Deep tunnelling of CD₃ in 2-methylphenol

The CD₃ group of 2-methylphenol (SMILES Cc1ccccc1O), with the dihedral C(also bonded to C and C)–C–O–H near 180°, turns about its C–C bond. In cm⁻¹, on 2π-periodic functions,

H = −2.75 d²/dφ² + V, V = 373(1 − cos 3φ)/2 − 11(1 − cos 6φ)/2.

V was fitted to MP2/def2-TZVP energies along a relaxed scan, and F = 2.75 comes from the reduced moment of inertia; the rounded numbers define H.

The ground state, of energy E₀, has period 2π/3. The lowest level whose state gains a phase exp(2πi/3) over that angle lies higher by δ. Bound δ without subtracting two energies. All claims are about this model, not about experiment.

Bounds on E₀, δ and the integrals M and R are rounded outwards (lower ones down, upper ones up), but the tabulated q± and ψ± to the nearest. Ratios, percentages and bounds on δ come from the printed numbers.

Put θ = 3φ, let ψ be the ground state, and write M = ∫ψ² dθ and R = ∫ψ⁻² dθ over one period. Write the other state as fψ, with f(θ + 2π) = exp(2πi/3)f(θ). Then δ = min 24.75∫ψ²|f′|²/∫ψ²|f|². Over any period f changes by √3|f|, so by Cauchy–Schwarz 3|f|² ≤ R∫ψ²|f′|², and δ ≥ 74.25/(MR). Since 4·11 < 373, V rises all the way from θ = 0 to π, and ψ falls. Now try f = 1 + (exp(2πi/3) − 1)t, with t(θ) = R⁻¹∫₀^θ ψ⁻². It has |f|² = 1 − 3t(1 − t), and ψ²t ≤ θ/R up to π, so ∫ψ²|f|² ≥ M − 3π²/R and δ ≤ 74.25/(MR − 3π²).

A rough E₀ is enough. With c = cos θ, exp(1.7c) has local energy 103.9725 − 144.425c + 82.5275c² ≥ 40.7, which is Barta's lower bound. The state cos^6(θ/2) has ⟨c⟩ = 6/7 and energy 24.75·6²/44 + 373/14 − 11·13/(7·8) ≈ 20.25 + 26.64 − 2.55. So 40.7 ≤ E₀ ≤ 44.4.

Start at the barrier top with ψ = 1, ψ′ = 0, and follow ψ″ = qψ, q = (V − E₀)/24.75, into the well. By Sturm's comparison a larger q makes ψ larger. On 6 steps of 30°, use q₊ = (max V − 40.7)/24.75 or q₋ = (min V − 44.4)/24.75, with values of ψ± at each step's end:

θ | V | q₋ | q₊ | ψ₋ | ψ₊
180° to 150° | 373.0 to 345.3 | 12.16 | 13.43 | 3.18 | 3.48
150° to 120° | 345.3 to 271.5 | 9.176 | 12.31 | 16.2 | 21.8
120° to 90° | 271.5 to 175.5 | 5.297 | 9.325 | 62.1 | 116
90° to 60° | 175.5 to 85.0 | 1.640 | 5.446 | 159 | 450
60° to 30° | 85.0 to 22.2 | −0.8955 | 1.790 | 260 | 1170
30° to 0° | 22.2 to 0.0 | −1.794 | −0.7460 | held | 1970

The first entries are cosh(3.487π/6) and cosh(3.664π/6). ψ₋ is held constant from the step on which it would turn down, since the true ψ keeps rising. Integrating exactly, M ≤ 2∫ψ₊² ≤ 3500000 and R ≤ 2∫ψ₋⁻² ≤ 0.576, which already proves δ ≥ 3.68×10⁻⁵ cm⁻¹. The table refines the steps, and its starred rows use 44.076 ≤ E₀ ≤ 44.078, from 9 plane waves and a Schur complement.

steps | M | R | δ | upper/lower | time
6 | [133000, 3500000] | [0.546, 0.576] | [3.68×10⁻⁵, 0.00103] | 28 | 1 ms
20 | [449000, 1330000] | [0.5477, 0.5553] | [0.000100, 0.000302] | 3.0 | 2 ms
100 | [655000, 927000] | [0.5487, 0.5528] | [0.000144, 0.000207] | 1.44 | 5 ms
500 | [705000, 862000] | [0.5490, 0.5524] | [0.000155, 0.000192] | 1.24 | 30 ms
2500 | [716000, 850000] | [0.5491, 0.5524] | [0.000158, 0.000189] | 1.20 | 200 ms
2500* | [726300, 731800] | [0.552017, 0.552051] | [0.0001837, 0.0001853] | 1.0087 | 200 ms
20000* | [728680, 729420] | [0.5520312, 0.5520369] | [0.00018439, 0.00018460] | 1.0011 | 1.4 s

At 2500 steps the rough E₀ accounts for 95% of ln(upper/lower). In the end E₀ is known to 0.002 cm⁻¹ and δ to 2.1×10⁻⁷, or 0.11% of itself; subtraction would need both levels to 9 digits (uncertified, it gives 0.00018449). Half a tunnelling period of the CD₃ group in 2-methylphenol is about 9.0×10⁻⁸ s. Mathieu's deep-well formula 148.5·√(2/π)·s^(3/4)·exp(−4√s), with s = 373/24.75 ≈ 15.0707 and the term −11(1 − cos 6φ)/2 ignored, gives 0.000163, or 0.884 times the lower bound.

Gaps and ratios use the printed bounds unless stated. Intermediate decimals and uncertified values are each rounded from full precision. The final bounds are the row with 20000 steps, and the worked staircase is the first row.